Is the CCSD density matrix that of any state? Diphosphorus (P₂) at 3.2 Å, (6e, 6o)

The bond is stretched from 1.89 to 3.2 Å. H is the Coulomb Hamiltonian of 6 electrons in the 6 natural orbitals of a ¹Ag CASSCF/cc-pVDZ solution, with 12 inner orbitals (4 ag, 1 b₂g, 1 b₃g, 4 b₁u, 1 b₂u, 1 b₃u) kept full. This finite model is defined by its integrals in double precision, and its lower bounds say nothing about the continuum.

Orbitals (D2h labels; main atomic weights):
1 (ag): σ; P 3p 100%
2 (b₂u), 3 (b₃u): π; P 3p 100%
4 (b₂g), 5 (b₃g): π*; P 3p 100%
6 (b₁u): σ*; P 3p 99%

The determinant Φ with occupations |222000⟩ lies at −681.1067 hartree. E is H's lowest singlet eigenvalue, in millihartree (mEh) from there, and −E will be called the correlation energy. Which positivity conditions do the CCSD moments break, and does that take the CCSD energy below E?

Energy bounds are rounded outwards (lower ones down, upper ones up), and the Hartree–Fock, MP2, CCSD and CCSD(T) energies towards E. The bounds' gaps, and the percentages that follow, come from the printed numbers.

⟨H⟩ is linear in the one- and two-electron density matrices (the moments), so its minimum under conditions that every state obeys is a lower bound, here certified in interval arithmetic. The minimizing moments are called the optimum. With annihilators a, occupations n = a†a and their total N, ⟨B†B⟩ ≥ 0 for any linear combination B of monomials aa (D), a†a† (Q) or a†a (G). For aaa (T1) or a†aa (T2), the three-electron terms cancel in ⟨B†B + BB†⟩ ≥ 0. The moments are spin-invariant, and obey the sum rules ⟨X(N − 6)⟩ = ⟨XS_z⟩ = 0 for X = 1 or a†a.

Full CI (32 ¹Ag functions) gives a state Ψ with the leading weights |222000⟩ 0.203, |211110⟩ 0.150, |220200⟩ 0.118, |202020⟩ 0.118, |200220⟩ 0.074, |121101⟩ 0.059. Ψ proves E ≤ −319.612 and is numerically exact, so a lower bound's gap to that is its own slack. MP2, CCSD (iterated from the CISD amplitudes) and CCSD(T) are floating-point values for the same H, on the restricted Hartree–Fock solution that Φ relaxes to. Its HOMO–LUMO gap is 0.19 hartree. In mEh from Φ, it lies at 0.000, MP2 at −409.590, CCSD at −393.103 and CCSD(T) at −393.103.

The CCSD moments are symmetrized matrix elements between its left (Λ) and right states. They obey the sum rules and give its energy, but since the two states differ, squares need not be positive. Like the optima, they are uncertified. In this selection, n with no arrow counts both spins, and S is an orbital's spin.
rounded mean of | Ψ | CCSD | DQG+T1+T2 | DQG
n₁ | 1.523 | 1.105 | 1.526 | 1.580
n₂, n₃ | 1.163 | 0.690 | 1.178 | 1.186
n₄, n₅ | 0.837 | 1.310 | 0.822 | 0.814
n₆ | 0.477 | 0.895 | 0.474 | 0.421
a†₅↑a†₅↓a₂↓a₂↑ | −0.350 | −0.285 | −0.352 | −0.341
a†₆↑a†₆↓a₁↓a₁↑ | −0.304 | −0.315 | −0.303 | −0.367
a†₆↑a†₆↓a₂↓a₂↑ | −0.006 | 0.057 | −0.007 | −0.025
S₂·S₃ | −0.096 | −0.182 | −0.095 | −0.093
S₂·S₄ | −0.087 | −0.358 | −0.080 | −0.173

An eigenvalue is the least value of a condition's mean square over B with coefficients of norm 1. For the CCSD moments:
condition | eigenvalue | its operator B
D | −0.52 | 0.82 a₃↑a₂↑ + 0.57 a₅↑a₄↑
Q | −0.52 | 0.58 a†₄↑a†₅↓ + 0.58 a†₄↓a†₅↑ + 0.40 a†₂↑a†₃↓ + 0.40 a†₂↓a†₃↑
G | −1.8 | 0.34 n₂↑ + 0.34 n₂↓ + 0.34 n₃↑ + 0.34 n₃↓ + 0.28 n₁↑ + …
T1 | −0.87 | 0.91 a₆↑a₅↑a₄↑ + 0.31 a₆↑a₃↑a₂↑ + 0.20 a₄↑a₂↑a₁↑ − 0.20 a₅↑a₃↑a₁↑
T2 | −1.9 | 0.35 n₂↑a₅↑ + 0.34 n₃↑a₅↑ + 0.33 n₂↓a₅↑ − 0.29 n₄↑a₅↑ − 0.28 n₄↓a₅↑ + …

CCSD violates D, for example on orbitals 1 [σ], 2 [π], 5 [π*] and 6 [σ*]. Take B₁ = a₆↑a₅↑ and B₂ = a₂↑a₁↑.
rounded mean of | Ψ | CCSD
B₁†B₁ = n₅↑n₆↑ | 0.088 | 0.048
B₂†B₂ = n₁↑n₂↑ | 0.431 | −0.054
B₁†B₂ = a†₅↑a†₆↑a₂↑a₁↑ | −0.077 | −0.324
The last column's −0.054 for B₂ is already impossible, and the cross term makes it worse. For B = B₁ + B₂, ⟨B†B⟩ = 0.048 − 0.054 − 2×0.324 = −0.654, against 0.365 in Ψ.

CCSD violates Q, for example on orbitals 1 [σ], 2 [π], 5 [π*] and 6 [σ*]. Take B₁ = a†₁↑a†₂↑ and B₂ = a†₅↑a†₆↑.
rounded mean of | Ψ | CCSD
B₁†B₁ = (1−n₁↑)(1−n₂↑) = 1 − n₁↑ − n₂↑ + n₁↑n₂↑ | 0.088 | 0.048
B₂†B₂ = (1−n₅↑)(1−n₆↑) = 1 − n₅↑ − n₆↑ + n₅↑n₆↑ | 0.431 | −0.054
B₁†B₂ = a₂↑a₁↑a†₅↑a†₆↑ = a†₅↑a†₆↑a₂↑a₁↑ | −0.077 | −0.324
The last column's −0.054 for B₂ is already impossible, and the cross term makes it worse. For B = B₁ + B₂, ⟨B†B⟩ = 0.048 − 0.054 − 2×0.324 = −0.654, against 0.365 in Ψ.

CCSD violates G, for example on orbitals 2 [π] and 4 [π*]. For B = a†₄↑a₂↓, B†B = n₂↓(1−n₄↑) = n₂↓ − n₂↓n₄↑ has the mean 0.314 in Ψ, but −0.308 in CCSD.

CCSD violates T1, for example on orbitals 1 [σ] and 2, 3 [π]. For B = a₃↑a₂↑a₁↑ (braces are anticommutators), {B†, B} = n₁↑n₂↑n₃↑ + (1−n₁↑)(1−n₂↑)(1−n₃↑) = 1 − n₁↑ − n₂↑ − n₃↑ + n₁↑n₂↑ + n₁↑n₃↑ + n₂↑n₃↑ has the mean 0.249 in Ψ, but −0.598 in CCSD.

CCSD violates T2, for example on orbitals 2 [π], 4 [π*] and 6 [σ*]. For B = a†₂↓a₆↑a₄↑, {B†, B} = (1−n₂↓)n₄↑n₆↑ + n₂↓(1−n₄↑)(1−n₆↑) = n₂↓ − n₂↓n₄↑ − n₂↓n₆↑ + n₄↑n₆↑ has the mean 0.258 in Ψ, but −0.709 in CCSD.

The lower bounds L are:
conditions | L | gap over −E | seconds
DQ | −1457.956 | 356% | 0.02
DQG | −325.942 | 2.0% | 0.03
DQG+T1 | −320.937 | 0.41% | 0.05
DQG+T1+T2 | −320.068 | 0.14% | 0.1
Each comes with an identity ⟨H⟩ − L = a sum of squares, which holds for any moments that obey the sum rules. Split by condition, the certificates found give, in mEh:
certificate | moments | D | Q | G | T1 | T2 | rounding | ⟨H⟩ − L
DQ | Ψ | 577.796 | 560.546 | – | – | – | 0.002 | 1138.344
DQ | CCSD | 544.934 | 519.917 | – | – | – | 0.002 | 1064.853
DQG | Ψ | 0.398 | 0.178 | 5.752 | – | – | 0.002 | 6.330
DQG | CCSD | −17.990 | −10.600 | −38.572 | – | – | 0.001 | −67.161
DQG+T1 | Ψ | 0.255 | 0.210 | 0.196 | 0.663 | – | 0.001 | 1.325
DQG+T1 | CCSD | −24.759 | −19.720 | −24.224 | −3.464 | – | 0.001 | −72.166
DQG+T1+T2 | Ψ | 0.071 | 0.030 | 0.103 | 0.000 | 0.251 | 0.001 | 0.456
DQG+T1+T2 | CCSD | −23.854 | −9.059 | −21.780 | 0.000 | −18.343 | 0.001 | −73.035

DQG already shows that CCSD is below E, and DQG+T1+T2 puts it at least 73.035 mEh below (about 23% of −E). The most negative term of the DQG certificate is from G. DQG already shows that CCSD(T) is below E, and DQG+T1+T2 puts it at least 73.035 mEh below (about 23% of −E). DQG already shows that MP2 is below E, and DQG+T1+T2 puts it at least 89.522 mEh below (about 28% of −E).